Effective mass along ∇x from the ground state's density, in a tetragonal lattice with space group P4₁22

In the infinite continuum, H = −∇² + (∇²√ρ)/√ρ has ground state √ρ, where

ρ = 1 − 0.3 C₁ + 0.4 C₂
C₁ = cos x + cos y
C₂ = sin x sin z − sin y cos z

The coordinates are the phases of the reciprocal basis vectors, in which ∇² = ∂x² + ∂y² + 0.75∂z². For small k along ∇x the lowest band is φ|k|². Bound φ = m/m*, which is also a mean-field condensate's superfluid fraction at this density.

Bounds are rounded outwards (lower ones down, upper ones up). Percentages come from the printed numbers.

For periodic u, the state √ρ exp(iκ(x + u)) has energy κ²J, where J = ⟨ρ|∇(x + u)|²⟩ is a mean over the cell. The best u is exact to order κ², so φ = min J. Subdividing the cell proves 0.17 ≤ ρ ≤ 1.83, so φ ≥ 0.17. By Cauchy–Schwarz, any conserved current also gives a lower bound. A uniform one gives φ ≥ 1/⟨1/ρ⟩ ≥ 0.77, and straight streamlines (Leggett) the mean of each line's harmonic mean, φ ≥ 0.89. At fixed x, ρ averages to 1 − 0.3 cos x, so the best u(x) gives the harmonic mean of that, φ ≤ 0.954.

Any u has a residual r = ∇·ρ∇(x + u), and correcting it would lower J by exactly ⟨r (−∇·ρ∇)⁻¹ r⟩. Replacing ρ there by its extremes puts the minimum between J − R/0.17 and J − R/1.83, where R = ⟨r (−∇²)⁻¹ r⟩. These ten waves are needed, with −∇²f = tf:

wave | t | mean square
f₁ = sin x | 1 | 1/2
f₂ = cos x sin z | 1.75 | 1/4
f₃ = sin z | 0.75 | 1/2
f₄ = sin x cos y | 2 | 1/4
f₅ = sin x sin y cos z | 2.75 | 1/8
f₆ = cos x cos y sin z | 2.75 | 1/8
f₇ = sin 2x | 4 | 1/2
f₈ = cos 2x sin z | 4.75 | 1/4
f₉ = cos x sin y sin 2z | 5 | 1/8
f₁₀ = sin 2x cos 2z | 7 | 1/4

∇x·∇C₁ = −f₁ and ∇x·∇C₂ = f₂. So u = 0 has r = 0.3 f₁ + 0.4 f₂ and R = 0.3²×(1/2)/1 + 0.4²×(1/4)/1.75 ≈ 0.06786, giving 0.600 ≤ φ ≤ 0.963, which gains nothing from below. Next vary u in f₁ and f₂.

−∇·(C₁∇f₁) = f₄ + f₇
−∇·(C₂∇f₁) = −f₅ − f₈
−∇·(C₁∇f₂) = (3/8) f₃ + (7/4) f₆ + (11/8) f₈
−∇·(C₂∇f₂) = (1/2) f₇ − (5/4) f₉ − (7/8) f₁₀

With coefficients c₁ and c₂, J = 1 − 0.3 c₁ − 0.2 c₂ + 0.5 c₁² + 0.4375 c₂². Near its minimum, u = 0.3 f₁ + 0.23 f₂ has J ≈ 0.9321 and
r = −0.0025 f₂ + 0.025875 f₃ + 0.09 f₄ + 0.12 f₅ + 0.12075 f₆ + 0.044 f₇ + 0.214875 f₈ + 0.115 f₉ + 0.0805 f₁₀.
Then R ≈ 0.00601 (its largest parts being 40% from f₈, 17% from f₄ and 11% from f₆), so 0.896 ≤ φ ≤ 0.929. The best u has the symmetry of ∇x·∇ρ, and all such waves up to a cutoff give:

symmetrized waves in u | J ≤ | φ ≥ | φ ≤ | width/(1 − φ) | time
4 with t ≤ 1.75 | 0.932 | 0.898 | 0.929 | 41% | 5 ms
10 with t ≤ 4 | 0.929 | 0.908 | 0.928 | 26% | 0.9 ms
23 with t ≤ 7 | 0.9250 | 0.9217 | 0.9247 | 4.0% | 1 ms
51 with t ≤ 11.75 | 0.92440 | 0.92346 | 0.92432 | 1.1% | 1 ms
114 with t ≤ 20 | 0.924163 | 0.924054 | 0.924153 | 0.13% | 7 ms
256 with t ≤ 35.75 | 0.9241353 | 0.9241243 | 0.9241343 | 0.013% | 9 ms
560 with t ≤ 59.75 | 0.92413205 | 0.92413152 | 0.92413200 | 0.00063% | 40 ms

So 1.08209649 ≤ m*/m ≤ 1.08209706. Second order in ρ − 1 gives 1 − 0.06786, which is provably too high, by about 11% of 1 − φ. Along ∇z, φ lies in [0.9616, 0.9617], so that direction is lighter.

Changing the modulation gives:

ρ | second order | certified φ
1 − 0.15 C₁ + 0.2 C₂ | 0.9830 | [0.9826, 0.9827]
1 + 0.4 C₂ | 0.9771 | [0.9762, 0.9763]
1 − 0.3 C₁ | 0.9550 | [0.9526, 0.9527]